Lowest level of a polyomino of 18 squares with repulsive walls

· · · · A ·
· · · · B ·
· C D E F G
H I J K L M
N O P Q · ·
· R · · · ·

In the union of these 18 unit squares, a particle has the energy ∫|∇ψ|² + ∮αψ², so that ∂ψ/∂n + αψ = 0 on the boundary. Here α = 2 on every wall. Bound the lowest eigenvalue λ, in the continuum. How does λ respond to a change of one wall?

Bounds are rounded outwards (lower ones down, upper ones up). Gaps come from the printed bounds.

A constant ψ gives λ ≤ (2×24)/18 = 8/3. Along a straight run of squares, the energy per unit probability is at least the lowest level of an interval with the same length and end coefficients.

direction | runs | length | α at the ends | level ≥
along x | A, B, R | 1 | 2, 2 | 2.960
along x | CDEFG | 5 | 2, 2 | 0.276
along x | HIJKLM | 6 | 2, 2 | 0.202
along x | NOPQ | 4 | 2, 2 | 0.399
along y | ABFL, CIOR | 4 | 2, 2 | 0.399
along y | DJP, EKQ | 3 | 2, 2 | 0.631
along y | GM, HN | 2 | 2, 2 | 1.159

No square's two runs are cheaper than I's, so slicing gives λ ≥ 0.601.

From above, try a piecewise bilinear ψ with these corner values:

 ·  ·  ·  ·  0  0  ·
 ·  ·  ·  ·  1  1  ·
 ·  3  7  8  6  4  1
 2  8 18 19 15  8  3
 4 12 18 18  9  4  1
 2  6  7  7  3  ·  ·
 ·  1  1  ·  ·  ·  ·

Summed over A to R, ∫|∇ψ|² = (6 + 106 + 714 + 732 + 658 + 400 + 154 + 352 + 424 + 4 + 352 + 370 + 154 + 328 + 532 + 726 + 712 + 184)/6 = 3454/3 and ∫ψ² = (12 + 376 + 3264 + 6450 + 5512 + 2644 + 652 + 1696 + 7264 + 11992 + 8542 + 3100 + 652 + 1456 + 4420 + 5988 + 3430 + 598)/36 = 17012/9. The integral of ψ² is 466 where α = 2. So λ ≤ 9375/8506 ≤ 1.103.

Hersch's method gives each shared edge its own number p, and adds p∫ψ² over that edge to the energy on one side and −p∫ψ² on the other, which changes nothing in total. Each square then separates into intervals with these Robin coefficients at their ends (α at walls), and λ is at least the lowest square's level. The table gives each interval's two coefficients and its ground state, with rounded constants and coordinates measured within the square, and adds up the exact levels, each rounded down.

square | x ends: ground state | y ends: ground state | level ≥
A | (2, 2): cos(1.72x − 0.86) | (−1.43, 2): sinh(1.40(1−y) + 0.87) | 2.960 − 1.959 = 1.001
B | (2, 2): cos(1.72x − 0.86) | (−1.401, 1.43): sinh(1.40(1−y) + 2.3) | 2.960 − 1.958 = 1.002
C | (2, −0.3): sin(0.831x + 0.39) | (−0.51, 2): sin(0.558(1−y) + 0.27) | 0.689 + 0.311 = 1.000
D | (0.3, 0.082): cos(0.600x − 0.46) | (−0.328, 2): sin(0.801(1−y) + 0.38) | 0.359 + 0.641 = 1.000
E | (−0.082, 0.293): cos(0.418x + 0.19) | (−0.217, 2): sin(0.910(1−y) + 0.43) | 0.174 + 0.827 = 1.001
F | (−0.293, 0.767): sin(0.463(1−x) + 0.54) | (−0.106, 1.401): sin(0.887(1−y) + 0.56) | 0.214 + 0.787 = 1.001
G | (−0.767, 2): sinh(0.463(1−x) + 0.24) | (0.04, 2): sin(1.10(1−y) + 0.50) | −0.215 + 1.216 = 1.001
H | (2, −0.831): sinh(0.598x + 0.31) | (0.144, 2): sin(1.17(1−y) + 0.53) | −0.358 + 1.359 = 1.001
I | (0.831, −0.24): cos(0.571x − 0.97) | (0.225, 0.51): cos(0.822y − 0.27) | 0.325 + 0.676 = 1.001
J | (0.24, 0.165): cos(0.625x − 0.37) | (0.317, 0.328): cos(0.782y − 0.39) | 0.390 + 0.611 = 1.001
K | (−0.165, 0.602): cos(0.542x + 0.30) | (0.562, 0.217): cos(0.841y − 0.59) | 0.293 + 0.707 = 1.000
L | (−0.602, 0.714): sinh(0.554(1−x) + 1.0) | (2, 0.106): sin(1.14y + 0.52) | −0.307 + 1.308 = 1.001
M | (−0.714, 2): sinh(0.316(1−x) + 0.16) | (2, −0.04): sin(1.05y + 0.48) | −0.100 + 1.101 = 1.001
N | (2, −0.638): sin(0.243x + 0.12) | (2, −0.144): sin(0.971y + 0.45) | 0.059 + 0.943 = 1.002
O | (0.638, −0.116): cos(0.617x − 0.80) | (1.43, −0.225): sin(0.789y + 0.50) | 0.380 + 0.622 = 1.002
P | (0.116, 0.239): cos(0.584x − 0.20) | (2, −0.317): sin(0.813y + 0.39) | 0.341 + 0.660 = 1.001
Q | (−0.239, 2): sin(0.890(1−x) + 0.42) | (2, −0.562): sin(0.460y + 0.23) | 0.791 + 0.211 = 1.002
R | (2, 2): cos(1.72x − 0.86) | (2, −1.43): sinh(1.40y + 0.87) | 2.960 − 1.959 = 1.001

Hence λ ≥ 1.000, set by C, D and K. Subdividing tightens this. Each row below uses the optimal p on its grid for the lower bound, and Rayleigh–Ritz with piecewise biquadratic functions for the upper one. Graded parts grow as 1:3:5:… from both ends.

parts per side | numbers p | functions | lower | upper | gap/upper | time
1 | 24 | 97 | 1.002 | 1.016 | 1.4% | 10 ms
2 equal | 120 | 337 | 1.0086 | 1.0141 | 0.54% | 20 ms
4 graded | 528 | 1249 | 1.0120 | 1.0136 | 0.16% | 50 ms
8 graded | 2208 | 4801 | 1.01311 | 1.01354 | 0.042% | 0.2 s
16 graded | 9024 | 18817 | 1.01341 | 1.01353 | 0.012% | 0.9 s

With a single wall changed, the same two methods give these enclosures of λ, for seven of the 16 walls.

wall | α | lower | upper
bottom of R | 2 → 0 | 1.008 | 1.009
left of HN | 2 → 0 | 0.9326 | 0.9329
top of CDE | 2 → 0 | 0.6634 | 0.6639
top of A | 2 → 0 | 1.013 | 1.014
bottom of PQ | 2 → 0 | 0.8033 | 0.8039
left of AB | 2 → 0 | 0.9913 | 0.9916
right of R | 2 → 0 | 0.9900 | 0.9903